The monomer–dimer gas on a three-dimensional net with coordination 3, 4, 6 and 7

The infinite net has sites A, B, C and D in each cell (r₁,r₂,r₃). The bonds are A–B, A–C, A–D, A–D(0,0,−1), B–B(1,0,0), C–C(1,0,0), C–D, C–D(0,−1,0), C–D(1,−1,0), D–D(1,0,0) and their translates, where a bare letter means cell 0. Dimers cover bonds, no two sharing a site, with activity z = 1/2. Bound the pressure p = lim (ln Z)/N per site.

Bounds are rounded outwards (lower ones down, upper ones up). Gaps and percentages come from the printed numbers.

By Heilmann–Lieb the matching polynomial's roots are real, with squares x ≤ 4(7 − 1) = 24. So p is the mean of g(x) = ½ ln(1 + (1/2)x), whose derivatives alternate in sign. By Godsil, ⟨xᵏ⟩ counts closed walks of length 2k on the tree of self-avoiding paths.

From A, the paths of 1, 2, … steps number 4, 19, 90, 404, 1789, and the closed walks of 2, 4, … steps 4, 4² + 2 + 5 + 2×6 = 35, 4³ + 2×4×19 + 2² + 5² + 2×6² + 90 = 407, then 5478 and 80149.
From B, the paths of 1, 2, … steps number 3, 7, 27, 130, 610, and the closed walks of 2, 4, … steps 3, 3² + 3 + 2×2 = 16, 3³ + 2×3×7 + 3² + 2×2² + 27 = 113, then 1021 and 11410.
From C, the paths of 1, 2, … steps number 6, 31, 142, 624, 2737, and the closed walks of 2, 4, … steps 6, 6² + 3 + 2×5 + 3×6 = 67, 6³ + 2×6×31 + 3² + 2×5² + 3×6² + 142 = 897, then 13090 and 200849.
From D, the paths of 1, 2, … steps number 7, 33, 147, 658, 2898, and the closed walks of 2, 4, … steps 7, 7² + 2×3 + 3×5 + 2×6 = 82, 7³ + 2×7×33 + 2×3² + 3×5² + 2×6² + 147 = 1117, then 16411 and 252502.
With three rings of 3 bonds per cell, the mean first departs from that on the tree of all non-reversing paths at k = 3: 638 − 6×3/4 = 1267/2.

For k = 0, 1, …, the moments mₖ = ⟨xᵏ⟩ begin 1, 5, 50, 1267/2, 9000, 272455/2, 4288213/2, 34645861. The means of (24 − x)xᵏ begin 19, 70, 1133/2, 6204, 159545/2, 2250707/2.

A Gauss, Radau or Lobatto rule replaces the spectrum by a few weighted nodes with the same moments up to order K, fixing none, one or both ends of x's range as nodes. The others are the roots of a polynomial that is orthogonal under the weight which vanishes at those ends. The rule integrates a Hermite interpolant of g, whose remainder has one sign, so rules with a node at 0 give lower bounds and the others upper bounds.
K = 1: Lobatto gives (19/24) g(0) + (5/24) g(24), so p ≥ 0.267.
   Gauss gives g(5), so p ≤ 0.627.
K = 2: Radau gives (1/2) g(0) + (1/2) g(10), so p ≥ 0.447.
   Radau gives (361/386) g(70/19) + (25/386) g(24) ≈ 0.4884 + 0.0831, so p ≤ 0.572.
K = 3: Lobatto gives 0.4313 g(0) + 0.54376 g(1133/140) + 0.024978 g(24) ≈ 0 + 0.440 + 0.032, so p ≥ 0.472.
   Gauss, from the roots of 50x² − 767x + 1335, gives 0.7355 g(2.002) + 0.2645 g(13.34) ≈ 0.2551 + 0.2694, so p ≤ 0.525.
K = 4: Radau, from the roots of 2670x² − 53300x + 194711, gives 0.31694 g(0) + 0.51743 g(4.814) + 0.16563 g(15.15) ≈ 0 + 0.317 + 0.178, so p ≥ 0.495.
   Radau, from the roots of 23454x² − 312884x + 453431, gives 0.6782 g(1.654) + 0.31221 g(11.686) + 0.009562 g(24) ≈ 0.2044 + 0.3002 + 0.0123, so p ≤ 0.517.
K = 5: Lobatto, from the roots of 453431x² − 8278036x + 26806021, gives 0.2902 g(0) + 0.5087 g(4.208) + 0.19767 g(14.048) + 0.003442 g(24) ≈ 0 + 0.2881 + 0.2058 + 0.0044, so p ≥ 0.4983.
   Gauss, from the roots of 9494x³ − 232030x² + 1344390x − 1134899, gives 0.53324 g(1.0144) + 0.3480 g(7.314) + 0.1188 g(16.11) ≈ 0.1094 + 0.2677 + 0.1309, so p ≤ 0.5080.

Gaps are relative to the last row's midpoint, p ≈ 0.504, and K = 9 is skipped.
K | p ≥ | p ≤ | gap/p
6 | 0.5020 | 0.5065 | 0.89%
7 | 0.5027 | 0.5048 | 0.42%
8 | 0.50353 | 0.50449 | 0.19%
10 | 0.50384 | 0.50407 | 0.046%
11 | 0.50387 | 0.50398 | 0.022%
These rules and 11 exact moments took 3 s. The Mayer series begins 5/4 − 25/8 + 1267/96 − 1125/16 ≈ −58.99, with growing terms. At K = 8, knowing only x ≤ 48 gives p ≤ 0.50464, and having no ceiling p ≤ 0.50477, which multiply the gap by 1.2 and 1.3.

The covered share of the sites is ρ = ⟨zx/(1 + zx)⟩. Its derivatives in x alternate too, and the rules without the top node are Padé approximants. These are the first few.
ρ ≤ 5z/(1 + 5z) ≤ 0.7143
ρ ≥ 5z/(1 + 10z) ≥ 0.4166
ρ ≤ (250z + 1335z²)/(50 + 767z + 1335z²) ≤ 0.5980
ρ ≥ (13350z + 133000z²)/(2670 + 53300z + 194711z²) ≥ 0.5118
ρ ≤ (47470z + 685450z² + 1134899z³)/(9494 + 232030z + 1344390z² + 1134899z³) ≤ 0.5584
K = 11 gives 0.54200 ≤ ρ ≤ 0.54281. The Bethe approximation, which ignores rings, gives p ≈ 0.50470, and that lies 0.14% of p above the upper bound.